Quantum free energy of a double well with a promoting mode at T = 1/2

With ħ and Boltzmann's constant 1, H = (p_x² + p_y²)/2 + V on the whole plane, and V = −x² + 2y² + (1/4)(x² − (1/2)y)² + (1/4)x⁴. Bound F = −T ln Z, where Z = tr e^(−H/T).

Bounds are rounded outwards (lower ones down, upper ones up), and the gaps between them come from the printed numbers, unless stated otherwise.

Expanded, V = (1/2)x⁴ − (1/4)x²y − x² + (33/16)y².

Take a Gaussian state centred at (0, 1/16) with covariances [9/16, 0; 0, 1/4] in position and [2/3, 0; 0, 13/12] in momentum. By Wick, ⟨x⁴⟩ = 243/256, ⟨x²y⟩ = 9/256, ⟨x²⟩ = 9/16 and ⟨y²⟩ = 65/256, so ⟨H⟩ = 7/8 + 243/512 − 9/1024 − 9/16 + 2145/4096 = 5333/4096. The covariances' product has eigenvalues (n + ½)² = 13/48, 3/8, and those Bose occupations give the entropy S = Σ[(n + 1)ln(n + 1) − n ln n] ≈ 0.4642. Any state has ⟨H⟩ − TS ≥ F (Gibbs–Bogoliubov), so F ≤ 1.0700.

Oscillator states |n,m⟩ of frequencies 7/6 and 2 have ⟨H⟩ ≈ 0.551020n² + 0.277211n + 2.03125m + 1.15423, whose lowest values are 1.154, 1.982, 3.185, 3.913, 4.014, 5.217. By Peierls's inequality their Boltzmann factors sum to at most Z, so all those with n, m ≤ 17 together give F ≤ 1.0566.

From below, V = (1/4)x² + 2y² − (5/16)y − 25/32 + P with P = (1/4)(x² − (1/2)y − 5/4)² + (1/4)(x² − 5/4)² ≥ 0. Dropping P lowers every level, and leaves a harmonic well with floor −1625/2048 at (0, 5/64) and ω² = 1/2, 4. The floor plus Σ T ln(2 sinh(ω/2T)), about −0.79346 + 0.21428 + 0.99076, gives F ≥ 0.4115.

Golden–Thompson, tr e^(A+B) ≤ tr e^A e^B, puts F above its classical value: Z ≤ (T/2π) ∫e^(−V/T). The first factor is 0.07958, and interval arithmetic puts the integral at most 4.7611, so F ≥ 0.4852.

Jensen's inequality for paths about their centroid (Feynman–Hibbs) smears V with variance 1/(12T) = 1/6 into (1/2)x⁴ − (1/4)x²y − (1/2)x² + (33/16)y² − (1/24)y + 7/32. The same formula then bounds Z from below, with an integral of at least 1.5728, so F ≤ 1.0391.

Another split, picked for its gap in a larger basis, is V = 2x² + 2y² − (3/4)y − 9/2 + P with P = (1/4)(x² − (1/2)y − 3)² + (1/4)(x² − 3)². Now keep P, and let Π project on the harmonic well's states of few quanta. The levels of ΠHΠ bound F from above. Replacing P by the smaller PΠ(ΠPΠ)⁻¹ΠP (Bazley–Fox) bounds it from below, and changes only finitely many harmonic levels, so the rest sum exactly. Gaps are relative to the estimated mean energy above V's minimum, Δ ≈ 1.78.
quanta | states | F ≥ | F ≤ | gap/Δ | time
1 | 3 | 0.407 | 1.280 | 49% | <0.01 s
2 | 6 | 0.912 | 1.039 | 7.1% | <0.01 s
4 | 15 | 0.9698 | 0.9756 | 0.33% | <0.01 s
6 | 28 | 0.9709 | 0.9727 | 0.10% | <0.01 s
8 | 45 | 0.97120 | 0.97138 | 0.010% | 0.01 s
12 | 91 | 0.9712403 | 0.9712467 | 0.00036% | 0.03 s
16 | 153 | 0.9712414 | 0.9712416 | 1.1×10⁻⁵% | 0.07 s
With 15 states the first levels lie in [1.078, 1.084], [1.856, 1.866], [3.08, 3.10], [3.40, 3.45], [3.87, 3.90], [5.05, 5.15]. With the first split, 45 states would leave an unrounded gap of 1.2% of Δ. That split's harmonic bound beats the first row's lower bound.

These are the bounds on F over a range of temperatures, with each simple method's parameters chosen anew.
T | harmonic: F ≥ | classical: F ≥ | 153 states | Gaussian: F ≤ | Peierls: F ≤ | Hibbs: F ≤
1 | −0.224 | 0.189 | [0.481, 0.482] | 0.643 | 0.594 | 0.497
1/2 | 0.411 | 0.485 | [0.971, 0.972] | 1.070 | 1.057 | 1.040
1/4 | 0.571 | 0.333 | [1.068, 1.069] | 1.137 | 1.135 | 1.340
1/8 | 0.604 | 0.092 | [1.079, 1.080] | 1.141 | 1.140 | 2.028